Two-electron density-matrix bounds for triplet SH⁺, (6e, 5o)

The bond length is set to 1.38 Å. H is the Coulomb Hamiltonian of 6 electrons in the 5 natural orbitals of a ³A₂ CASSCF/cc-pVDZ solution, with 5 inner orbitals (3 a₁, 1 b₁, 1 b₂) kept full. This finite model is defined by its integrals in double precision, and its lower bounds say nothing about the continuum.

Orbitals (C2v labels; main atomic weights):
1 (a₁): S 3sσ
2 (a₁): σ; S 3p 62%, H 1s 35%
3 (b₁), 4 (b₂): S 3pπ
5 (a₁): σ*; H 1s 49%, S 3p 33%, non-valence 12%

The determinant Φ with occupations |22110⟩ and unpaired spins up lies at −397.7452 hartree. E is H's lowest triplet eigenvalue, in millihartree (mEh) from there, and −E will be called the correlation energy. How closely does each positivity condition bound E, and what does it forbid?

Energy bounds are rounded outwards (lower ones down, upper ones up). The gaps and percentages that follow come from the printed numbers, and are rounded up where marked ≤.

⟨H⟩ is linear in the one- and two-electron density matrices (the moments), so its minimum under conditions that every state obeys is a lower bound, here certified in interval arithmetic. The minimizing moments are called the optimum. With annihilators a, occupations n = a†a and their total N, ⟨B†B⟩ ≥ 0 for any linear combination B of monomials aa (D), a†a† (Q) or a†a (G). With S_z = S = 1, the sum rules are ⟨X(N↑ − 4)⟩ = ⟨X(N↓ − 2)⟩ = ⟨XS₊⟩ = 0 for X = 1 or a†a. They fix 6 ↑↑, 8 ↑↓ and 1 ↓↓ electron pairs, and 0, 3 and 3 hole pairs. The 165 distinct moments fill blocks of these sizes.
operators | A₁ | A₂ | B₁ | B₂
D, Q, ΔS_z = 0 | 11 | 2 | 6 | 6
D, Q, ΔS_z = ±1 | 3 | 1 | 3 | 3
G, ΔS_z = 0 | 22 | 4 | 12 | 12
G, ΔS_z = ±1 | 11 | 2 | 6 | 6

H couples Φ by V = 137 mEh to a function with occupations |20112⟩ that lies Δ = 1222 above it, so those two alone reach about Δ/2 − √(V² + Δ²/4) = −15. Full CI (12 ³A₂ functions) gives a state Ψ with the leading weights |22110⟩ 0.9796, |20112⟩ 0.0122, |12111⟩ 0.0055, |21111⟩ 0.0017, |02112⟩ 0.0008, |11112⟩ 0.0002 and occupations 1.993, 1.974, 1.000, 1.000, 0.034. Ψ proves E ≤ −23.7767 and is numerically exact, so a lower bound's gap to that is its own slack.

In the ladder, Pauli caps each spin orbital at one electron. An eigenvalue is the least value of a condition's mean square over B with coefficients of norm 1, and the last column has those below −10⁻⁵ of the next two conditions, at each optimum.
conditions | E ≥ | gap | gap over −E | seconds | eigenvalues
D | −1941 | 1917.2233 | 8063% | 0.02 | Q −2.0, G −6.3
D+Pauli | −897 | 873.2233 | 3673% | 0.02 | Q −0.85, G −2.5
DQ | −28.39 | 4.6133 | 19% | 0.03 | G −0.014
DG | −26.27 | 2.4933 | 10% | 0.04 | Q −0.0087
DQG | −23.7768 | 0.0001 | ≤ 0.00043% | 0.05 | –

D alone lets orbital 2 [σ] hold 2.93 electrons, and Pauli closes 54% of the D gap.

The D+Pauli optimum violates Q, for example on orbitals 1 [S 3sσ] and 2 [σ]. Take B₁ = a†₁↑a†₁↓ and B₂ = a†₂↑a†₂↓.
rounded mean of | Ψ | D+Pauli
B₁†B₁ = (1−n₁↑)(1−n₁↓) = 1 − n₁↑ − n₁↓ + n₁↑n₁↓ | 0.001 | 0.449
B₂†B₂ = (1−n₂↑)(1−n₂↓) = 1 − n₂↑ − n₂↓ + n₂↑n₂↓ | 0.012 | 0.161
B₁†B₂ = a₁↓a₁↑a†₂↑a†₂↓ = a†₂↑a†₂↓a₁↓a₁↑ | 0.003 | −1.026
In the last column the cross term's size exceeds the Cauchy–Schwarz limit √(0.449×0.161) = 0.269. For B = B₁ + B₂, ⟨B†B⟩ = 0.449 + 0.161 − 2×1.026 = −1.442, against 0.019 in Ψ. In all, Q closes 99.5% of the D+Pauli gap. Imposing this 2×2 block alone gives E ≥ −843, or 6.2% of the gain from Q. All of Q on these 2 orbitals gives E ≥ −689, or 24% of that gain.

The DQ optimum violates G, for example on orbital 2 [σ]. For B = a†₂↑a₂↓, B†B = (1−n₂↑)n₂↓ = n₂↓ − n₂↑n₂↓ has the mean 0.001 in Ψ, but −0.005 in that optimum. In all, G closes 99.998% of the DQ gap. Imposing this inequality alone gives E ≥ −27.21, or 26% of the gain from G.

The DG optimum violates Q, for example on orbitals 1 [S 3sσ], 2 [σ] and 5 [σ*]. Take B₁ = a†₅↑a†₅↓, B₂ = a†₂↑a†₂↓ and B₃ = a†₁↑a†₁↓.
rounded mean of | Ψ | DG
B₁†B₁ = (1−n₅↑)(1−n₅↓) = 1 − n₅↑ − n₅↓ + n₅↑n₅↓ | 0.980 | 0.976
B₂†B₂ = (1−n₂↑)(1−n₂↓) = 1 − n₂↑ − n₂↓ + n₂↑n₂↓ | 0.012 | 0.011
B₃†B₃ = (1−n₁↑)(1−n₁↓) = 1 − n₁↑ − n₁↓ + n₁↑n₁↓ | 0.001 | 0.002
B₁†B₂ = a₅↓a₅↑a†₂↑a†₂↓ = a†₂↑a†₂↓a₅↓a₅↑ | −0.109 | −0.114
B₁†B₃ = a₅↓a₅↑a†₁↑a†₁↓ = a†₁↑a†₁↓a₅↓a₅↑ | −0.027 | −0.046
B₂†B₃ = a₂↓a₂↑a†₁↑a†₁↓ = a†₁↑a†₁↓a₂↓a₂↑ | 0.003 | −0.002
For B = B₁ + 5B₂ + 5B₃, the last column gives ⟨B†B⟩ = 0.976 + 25×0.011 + 25×0.002 − 10×0.114 − 10×0.046 − 50×0.002 = −0.399, against 0.095 in Ψ. In all, Q closes 99.996% of the DG gap. Imposing this 3×3 block alone gives E ≥ −24.559, or 69% of the gain from Q. All of Q on these 3 orbitals gives E ≥ −24.140, or 85% of that gain.

The optima's moments, here and above, are uncertified. In this selection, n with no arrow counts both spins, and S is an orbital's spin.
rounded mean of | Ψ | DQG | DQ
n₁ | 1.993 | 1.993 | 1.985
n₂ | 1.974 | 1.974 | 1.970
n₃, n₄ | 1.000 | 1.000 | 1.005
n₅ | 0.034 | 0.034 | 0.036
a†₅↑a†₅↓a₂↓a₂↑ | −0.109 | −0.109 | −0.123
a†₅↑a†₅↓a₁↓a₁↑ | −0.027 | −0.027 | −0.038
S₃·S₄ | 0.250 | 0.250 | 0.244

So −23.7768 ≤ E ≤ −23.7767.